Magnetization steps of spins 1 on an 8-site fragment of the face-centred cubic lattice

All 8 sites have spin s = 1. H = Σ J Sᵢ·Sⱼ over 9 bonds:
J = 1 on 1–2, 1–3, 2–3, 3–4, 3–6, 5–6, 6–7, 6–8, 7–8
Bound the lowest energy E(S) of each total spin. With M the total Sᶻ, which M are provably the ground state's in H − hM?

Bounds on E(S) are rounded outwards (lower ones down, upper ones up), and the largest ε is rounded up. Gaps, steps and percentages come from the printed numbers.

The polarized state has E(8) = 9×1 = 9. A magnon Σ uᵢS⁻ᵢ lowers this by ε if εuᵢ = Σⱼ J sⱼ(uᵢ − uⱼ). Here Σⱼ J sⱼ is 2 on {1,2,7,8}, 4 on {3,6} and 1 on {4,5}, which leads to ε(ε − 1)²(ε − 3)²(ε − 4)(ε² − 6ε + 2) = 0. The largest ε is the top root of ε² − 6ε + 2, just under 5.6458. With each spin split into 2s spins 1/2, magnons are bosons whose hard cores and SᶻSᶻ repulsion (J > 0) only raise the energy, so E(8 − k) ≥ 9 − 5.6458k, and ε is the saturation field.

For S = 5, split H − 3M into solvable pieces, whose minima add up to a lower bound. S(A) sums the spins on the sites A, and a ⊗ b → c gives the sizes of two spins and of their sum. M′ is a piece's own M:
  0.5 S₁·S₂ − M′ is least at 1 ⊗ 1 → 1: 0.5×(−1) − 1×1 = −1.5; likewise S₇·S₈
  S₃·S₆ is least at 1 ⊗ 1 → 0: −2
  0.5 S₃·S(1,4) − M′ is least at 1 ⊗ 2 → 1: 0.5×(−3) − 1×1 = −2.5; likewise S₃·S(2,4), S₆·S(5,7) and S₆·S(5,8)
  0.25 S(1,2,3)² − M′ is least at spin 1: 0.25×2 − 1×1 = −0.5; likewise S(6,7,8)²
Bonds in several pieces get their full J: 2×0.5 = 1 on 1–2, 1–3, 3–4 (and bonds equivalent by symmetry). The pieces' fields total 3×1 = 3 on 1, 2, 3, 6, 7, 8; 2×1 = 2 on 4, 5. The field missing on single spins costs at most 2×1×1 = 2. Subtract the squares' s(s+1) terms, 3. The sum is −2×1.5 − 2 − 4×2.5 − 2×0.5 − 2 − 3 = −21, so at M = S, E(S) ≥ −21 + 3S.

A moment bound minimizes ⟨H⟩ requiring only ⟨O†O⟩ ≥ 0 for spin polynomials O of a given degree (at degree 3, scalars and vectors on connected sites), and that S² acts as S(S+1) in the moments used. From degree 2 it also uses two facts about a sector's lowest state: ⟨[H, Sᵢ·Sⱼ×Sₖ]⟩ = 0, and ⟨[O, [H, O]]⟩ ≥ 0 for O = Σ c Sᵢ·Sⱼ. At S = 5 the sizes are 10 (<0.1 s), 109 (0.1 s) and 249 (0.2 s) moments. Certified bounds on E(S), with the pieces retuned for each S:
S | multiplets | magnons ≥ | pieces ≥ | degree 1 ≥ | degree 2 ≥ | degree 3 ≥ | trial ≤
7 | 7 | 3.354 | 3.000 | −3.892 | 3.304 | 3.354 | 3.355
6 | 28 | −2.292 | −2.400 | −6.539 | −1.250 | −1.106 | −1.103
5 | 76 | −7.938 | −6.000 | −8.319 | −4.317 | −4.207 | −4.202
4 | 154 | −13.584 | −8.500 | −9.685 | −6.175 | −6.017 | −5.933
3 | 238 | −19.229 | −9.750 | −10.685 | −7.507 | −7.350 | −7.215
2 | 280 | −24.875 | −11.000 | −11.372 | −8.370 | −8.304 | −8.300
1 | 232 | −30.521 | −11.000 | −11.797 | −8.807 | −8.660 | −8.649
0 | 91 | −36.167 | −11.000 | −12.001 | −9.000 | −8.796 | −8.795

Relative to the spectrum's width, about 9 + 8.795 = 17.795, the worst gaps to the trial energies are 154% for magnons (at S = 0), 15% for pieces (at S = 2), 41% for degree 1 (at S = 7), 1.6% for degree 2 (at S = 3) and 0.76% for degree 3 (at S = 3).

M = S is lowest wherever its trial energy − hS is below the lower bound − hS′ of every other spin S′. That proves these steps below saturation:
  M = 0 between h = 0 and −8.66 + 8.795 = 0.135
  M = 1 between h = −8.649 + 8.796 = 0.147 and −8.304 + 8.649 = 0.345
  M = 2 between h = −8.3 + 8.66 = 0.36 and −7.35 + 8.3 = 0.95
  M = 3 between h = −7.215 + 8.304 = 1.089 and −6.017 + 7.215 = 1.198
  M = 4 between h = −5.933 + 7.35 = 1.417 and −4.207 + 5.933 = 1.726
  M = 5 between h = −4.202 + 6.017 = 1.815 and −1.106 + 4.202 = 3.096
  M = 6 between h = −1.103 + 4.207 = 3.104 and 3.354 + 1.103 = 4.457
  M = 7 between h = 3.355 + 1.106 = 4.461 and 9 − 3.355 = 5.645
The widest of these, at 3/4 of the full M, spans 24% of the saturation field.